Ground-space overlaps and the gap of a qubit chain with a matrix-product ground state

On an infinite chain with the states |0⟩, |1⟩, Ω has amplitudes ⋯A(s₁)A(s₂)⋯, where
A(0) = [[2,3], [3,1]]
A(1) = [[1,−1], [−2,−1]]
In H = Σhᵢ, each h projects 3 adjacent sites on the kernel of their density matrix in Ω. Bound the bulk gap Δ.

All bounds are rounded outwards (lower ones down, upper ones up). Percentages come from the printed bounds.

The entries of A(s₁)A(s₂)A(s₃) give the 3-site states that occur in Ω:
(1,1): 53|000⟩ − 5|001⟩ − 23|010⟩ + 6|011⟩ + 4|100⟩ − 5|101⟩ + 6|110⟩ + 3|111⟩
(1,2): 48|000⟩ − 22|001⟩ − 17|010⟩ + 9|011⟩ − |100⟩ − |101⟩ + 9|110⟩ − 3|111⟩
(2,1): 48|000⟩ − 11|001⟩ − 10|010⟩ + 9|011⟩ − 35|100⟩ + 7|101⟩ + 9|110⟩ − 6|111⟩
(2,2): 37|000⟩ − 19|001⟩ − |010⟩ + 3|011⟩ − 28|100⟩ + 14|101⟩ + 3|110⟩ − 3|111⟩
They span 4 of 8 dimensions. Products of length 2 span all 2×2 matrices and 3 sites have exactly 4 zero-energy states. So on any longer stretch those differ only by their end indices, and Ω is the infinite chain's only one.

Lower bounds. Let εₘ be the least nonzero level of m consecutive terms with open ends. Terms more than 2 apart commute, so their products are ≥ 0, and ‖h‖ ≤ 1. Squaring the block and adding its translates, as Knabe did, then gives Δ ≥ (mεₘ − 2²)/(m − 2), which no length below makes positive. A semidefinite program also finds a γ for which H² − γH splits into positive m-term pieces and positive distant products, so Δ ≥ γ.
m | largest matrix | εₘ ≥ | unknowns in the program | γ | seconds
3 | 32 | 0.1659 | 78 | 0.0825 | 0.03
4 | 64 | 0.1512 | 406 | 0.0973 | 0.2
5 | 128 | 0.1370 | 1830 | 0.0999 | 3
6 | 256 | 0.1333 | 7750 | 0.10073 | 80
7 | 512 | 0.1261 | – | not run | 0.3
8 | 1024 | 0.1232 | – | not run | 2

The transfer map E(X) = ΣA(s)XA(s)ᵀ is [[5,5,5,10], [4,1,11,4], [4,11,1,4], [13,5,5,2]] on X₁₁,X₁₂,X₂₁,X₂₂. From (x + 10)(x + 8)(x² − 27x + 100) = 0 its top eigenvalue is λ = (27 + √329)/2, with left eigenvector L = [[1,0.8616], [0.8616,0.8213]] and right R = [[1,0.7569], [0.7569,1]]. The next in modulus is −10, so the correlation length is 1.23.

Inner products of n-site ground states are entries of Eⁿ:
E²: [[195,135,135,110], [120,162,62,96], [120,62,162,96], [131,135,135,174]]
E³: [[3485,3145,3145,3250], [2744,1924,2924,2288], [2744,2924,1924,2288], [3997,3145,3145,2738]]
E⁴: [[84835,71415,71415,66510], [62856,59248,49248,51408], [62856,49248,59248,51408], [80739,71415,71415,70606]]
They fix δ = ‖G_XY G_YZ − G_XYZ‖, where G projects on the zero-energy states of adjacent stretches X, Y, Z. Following Fannes, Nachtergaele and Werner, cover the chain by blocks XY of m terms, s = |X| = |Z| sites apart. Each is at least εₘ(1 − G), and those projectors add up to an operator with gap at least 1 − 2δ. Averaging over the s placements gives Δ ≥ (s/m)εₘ(1 − 2δ):
3+2+3 sites: δ ≤ 0.683, no bound
3+3+3 sites: δ ≤ 0.388, Δ ≥ (3/4)·0.1512·0.224 ≥ 0.0254
4+3+4 sites: δ ≤ 0.379, Δ ≥ (4/5)·0.1370·0.242 ≥ 0.0265
4+4+4 sites: δ ≤ 0.199, Δ ≥ (4/6)·0.1333·0.602 ≥ 0.0534
5+4+5 sites: δ ≤ 0.199, Δ ≥ (5/7)·0.1261·0.602 ≥ 0.0542
5+5+5 sites: δ ≤ 0.0995, Δ ≥ (5/8)·0.1232·0.801 ≥ 0.0616
Nachtergaele's martingale method instead sorts an excitation by the leftmost site Z at which it leaves the ground space. If YZ has n sites and m terms, X is infinite and δ√n < 1, then Δ ≥ εₘ(1 − δ√n)²/m:
∞+4+1 sites: δ ≤ 0.209, δ√5 ≤ 0.468, Δ ≥ 0.1659·0.532²/3 ≥ 0.0156
∞+5+1 sites: δ ≤ 0.101, δ√6 ≤ 0.248, Δ ≥ 0.1512·0.752²/4 ≥ 0.0213
∞+6+1 sites: δ ≤ 0.0472, δ√7 ≤ 0.125, Δ ≥ 0.1370·0.875²/5 ≥ 0.0209
∞+7+1 sites: δ ≤ 0.0219, δ√8 ≤ 0.062, Δ ≥ 0.1333·0.938²/6 ≥ 0.0195
∞+8+1 sites: δ ≤ 0.01, δ√9 ≤ 0.03, Δ ≥ 0.1261·0.97²/7 ≥ 0.0169
∞+9+1 sites: δ ≤ 0.00455, δ√10 ≤ 0.015, Δ ≥ 0.1232·0.985²/8 ≥ 0.0149

One site has density matrix [[0.906,−0.283], [−0.283,0.094]]. A single mode Σₓe^(ikx)(Oₓ − ⟨O⟩)Ω is orthogonal to Ω, so Δ is at most its energy f/S, where f and S are the Fourier sums over all x of ⟨O₀†HOₓ⟩ and of the connected Cₓ = ⟨O₀†Oₓ⟩. Cₓ and S come from unrounded values. Leaving out each O that repeats a bound:
O | ⟨O⟩ | C₀, C₁, C₂ | f | k | S | Δ ≤
|0⟩⟨0| | 0.906 | 0.0855, 0.00875, −0.00247 | 0.06426 + 0.04211 cos k − 0.008331 cos 2k | π | 0.06003 | 0.231
|0⟩⟨1| | −0.283 | 0.0146, −0.00849, 0.00599 | 0.00667 − 0.00282 cos k + 0.000444 cos 2k | π | 0.0551 | 0.181
|1⟩⟨0| | −0.283 | 0.826, −0.00849, 0.00599 | 0.6215 + 0.5346 cos k + 0.01676 cos 2k | π | 0.8663 | 0.120
Optimizing a plane wave of one tensor that replaces the A's on 1, 2, 3, 4, 5, 6 sites (4, 8, 16, 32, 64, 128 parameters, 0.1 s) gives Δ ≤ 0.1045, 0.1023, 0.10141, 0.10125, 0.10120, 0.10118 at k = π.

So 0.10073 ≤ Δ ≤ 0.10118, a width of 0.44% of the upper bound. Overlapping blocks reach 61% of the upper bound, and the martingale method 21%.